A band-filling lower bound for the Hubbard model on the trellis lattice at n = 4/3

Spin-½ electrons move on an infinite two-dimensional lattice with sites A and B in each cell. Each cell's bonds, with the far end's cell offset in brackets, are of three types:
  α (legs): A–A(1,0), B–B(1,0), with t = 1
  β (rungs): A–B, with t = 1.5
  γ (between ladders): B–A(0,1), B–A(1,1), with t = 0.25
Each site has five bonds.

  H = −Σ_bonds t T_ij + Σ_sites U d_i,

with T_ij = Σ_σ (c†_iσ c_jσ + h.c.), n_i = n_i↑ + n_i↓ and d_i = n_i↑ n_i↓. Here U = 12. There are n = 4/3 electrons per site, or 8/3 per cell, and e is the ground-state energy per site. How well does Pauli's principle for the Hubbard operators bound e?

Bounds are rounded outwards (lower ones down, upper ones up). Gaps and percentages come from the printed numbers.

All sites are equivalent, so a ground state averaged over lattice symmetries and spin rotations has ⟨n_iσ⟩ = 2/3. Split c_σ into ξ_σ = c_σ(1 − n_−σ) and η_σ = c_σ n_−σ. Their mean anticommutators are 1/3 and 2/3, with no cross term. On a site Σ_σ η†η = 2d and ξ†η = 0, so for any μ and λ, H − μN is a quadratic form in (ξ, η). Each level ε of the hopping matrix gives it the block [[ε − μ, ε − λ], [ε − λ, ε − μ + 6]]. Since 0 ≤ A†A ≤ {A, A†} for any sum A of these operators, the matching block of occupations lies between 0 and diag(1/3, 2/3). Its least energy f is the sum of the negative eigenvalues of that diagonal matrix times the form's block. They solve E² − τE + D = 0, with τ the product's trace and D its determinant. With both spins,
  e ≥ (4/3)μ + 2 avg f(ε),
where avg is the mean over the levels.

At wave vector k the levels solve ε² + (4 cos k₁)ε − 0.375 − 0.125 cos k₁ − 0.75 cos k₂ + 2 cos 2k₁ − 0.75 cos(k₁ + k₂) = 0. Let w sum the products of t over the walks of j steps from A to each site. By j:
    1: 1.5 on B; 1 on A(−1,0), A(1,0); 0.25 on B(−1,−1), B(0,−1). Σw² = 4.375.
    2: 4.375 on A; 3 on B(−1,0), B(1,0); 1 on A(−2,0), A(2,0); 0.5 on B(−2,−1), B(−1,−1), B(0,−1), B(1,−1); 0.375 on A(−1,−1), A(0,−1), A(0,1), A(1,1); 0.0625 on A(−1,0), A(1,0). Σw² = 5211/128.
The moment M_j = avg ε^j is (−1)^j w at the start, and M_2j = Σw². These and longer walks give M_1 = 0, M_2 = 4.375, M_3 = −0.375, M_4 = 5211/128, M_5 = −9.53125, M_6 ≈ 437.76, M_7 ≈ −192.00 and M_8 ≈ 5051.8. Numbers marked ≈ are rounded from exact fractions, which the later steps use.

A site's |t| add up to 4, so x = ε/4 lies in [−1, 1], and any polynomial p(x) ≤ f there gives a bound. It suffices that p ≤ 0, p ≤ τ and p² − τp + D ≥ 0, which exact root isolation confirms. The mean of x^j is M_j/4^j, shown rounded where it is long.
  μ = 6, λ = 1.9: τ = ε − 2, D = −(22/45)ε − 361/450, p = −1.269x² + 2.649x − 2.361, and 8 + 2(−2.361 − 1.269 × 35/128) gives e ≥ 2.5840.
  μ = 6.2, λ = 1.8: τ = ε − 2.2, D = −(28/45)ε − 4/9, p = 0.527x⁴ − 0.293x³ − 1.741x² + 2.876x − 2.404, and 124/15 + 2(−2.404 − 1.741 × 35/128 − 0.293 × (−3/512) + 0.527 × 0.15903) gives e ≥ 2.6776.
  μ = 6.3, λ = 1.6: τ = ε − 2.3, D = −(34/45)ε − 67/450, p = −1.182x⁶ + 0.326x⁵ + 2.215x⁴ − 0.775x³ − 2.419x² + 3.043x − 2.409, and 8.4 + 2(−2.409 − 2.419 × 35/128 − 0.775 × (−3/512) + 2.215 × 0.15903 + 0.326 × (−0.0093079) − 1.182 × 0.10688) gives e ≥ 2.7139.
For the last, with each entry rounded from its exact value:
ε | τ | D | roots | f | p
−4 | −6.300 | 2.873 | −5.805, −0.495 | −6.300 | −6.389
−3 | −5.300 | 2.118 | −4.865, −0.435 | −5.300 | −5.312
−2 | −4.300 | 1.362 | −3.956, −0.344 | −4.300 | −4.329
−1 | −3.300 | 0.607 | −3.105, −0.195 | −3.300 | −3.301
0 | −2.300 | −0.149 | −2.363, 0.063 | −2.363 | −2.409
1 | −1.300 | −0.904 | −1.802, 0.502 | −1.802 | −1.803
2 | −0.300 | −1.660 | −1.447, 1.147 | −1.447 | −1.459
3 | 0.700 | −2.416 | −1.243, 1.943 | −1.243 | −1.247
4 | 1.700 | −3.171 | −1.123, 2.823 | −1.123 | −1.201

Upper bounds come from trial states. Uncorrelated sites, filled at random so as to minimize just the on-site terms, have energy 4. A Hartree–Fock state in a tripled cell (local spins up to 0.35, a net spin of 0.23 per site, densities that differ by up to 0.12 on equivalent sites) gives e ≤ 3.2042. Separate strips holding 3/5 of the bonds, in matrix-product states of bond dimension 120, give e ≤ 2.9919. A gap is the distance from a lower bound to 2.9919, relative to the energy 4 − 2.9919 = 1.0081 gained over the uncorrelated sites.

Higher degrees use longer walks:
highest degree allowed | μ | λ | lower bound | gap | seconds
2 | 6 | 1.9 | 2.5840 | 40% | 0.4
4 | 6.2 | 1.8 | 2.6776 | 31% | 0.2
6 | 6.3 | 1.6 | 2.7139 | 28% | 0.2
8 | 6.3 | 1.54 | 2.7269 | 26% | 0.3
12 | 6.32 | 1.49 | 2.7402 | 25% | 0.3
16 | 6.32 | 1.47 | 2.7459 | 24% | 0.5
24 | 6.35 | 1.45 | 2.7507 | 24% | 0.9

Bounding the two parts of H separately gives −1.5781 for the free band (at degree 24) and 4 for the on-site term, or 2.4219 together, a gap of 57%. The table's last row closes 58% of that. With λ = μ, so that no multiple of ξ†η = 0 is added to H − μ Σ c†c, degree 24 gives 0.4446 in place of 2.7507.

Anderson's bound instead spreads one cell of H − μN over equivalent terms of an operator h on the sites A00 B00 A01 B01 A11 B11, numbered from 1, and takes its lowest level over all particle numbers. Sites are named by position, so B10 is site B of cell (1,0). The best weights, at μ = 10.71, round to
  h = −1.22 T_35 − 0.78 T_46 − 1.5(T_34 + T_56)/2 − 0.5(T_23 + T_25)/2 + 0.25 d_2 + 13.56(d_3 + d_5)/2 + 10.19(d_4 + d_6)/2 − 0.35 n_2 − 12.2(n_3 + n_5)/2 − 8.87(n_4 + n_6)/2.
With 0, 1, 2, … electrons the lowest levels are about 0.00, −7.58, −13.88, −18.49, −22.51, −22.88, −23.119, −23.123, −23.123, −23.123, −23.04, −21.29, −18.84. The proved minimum gives e ≥ [−23.1232 + 10.71 × 8/3]/2 = 2.7184. A separate certificate, not shown, has less rounded coefficients, and its own minimum over all particle numbers gives 2.7194.
Below, U varies, and new upper bounds are from mean-field states.
U | separate parts | degree 24 | cluster | upper bound
3 | −0.5781 | −0.3938 | −0.6185 | −0.2346
6 | 0.4219 | 0.6812 | 0.5466 | 1.0433
12 | 2.4219 | 2.7507 | 2.7194 | 2.9919
24 | 6.4219 | 6.8021 | 6.8411 | 7.2083
48 | 14.4219 | 14.8341 | 14.9091 | 15.2083
The cluster beats the degree-24 bound at U = 24 and 48.

Result: 2.7507 ≤ e ≤ 2.9919, a gap of 24%. The lower bound comes from band filling at degree 24, by a separate certificate that is not shown. The best mean-field energy found, 3.2042, is too high by 0.2123 to 0.4535.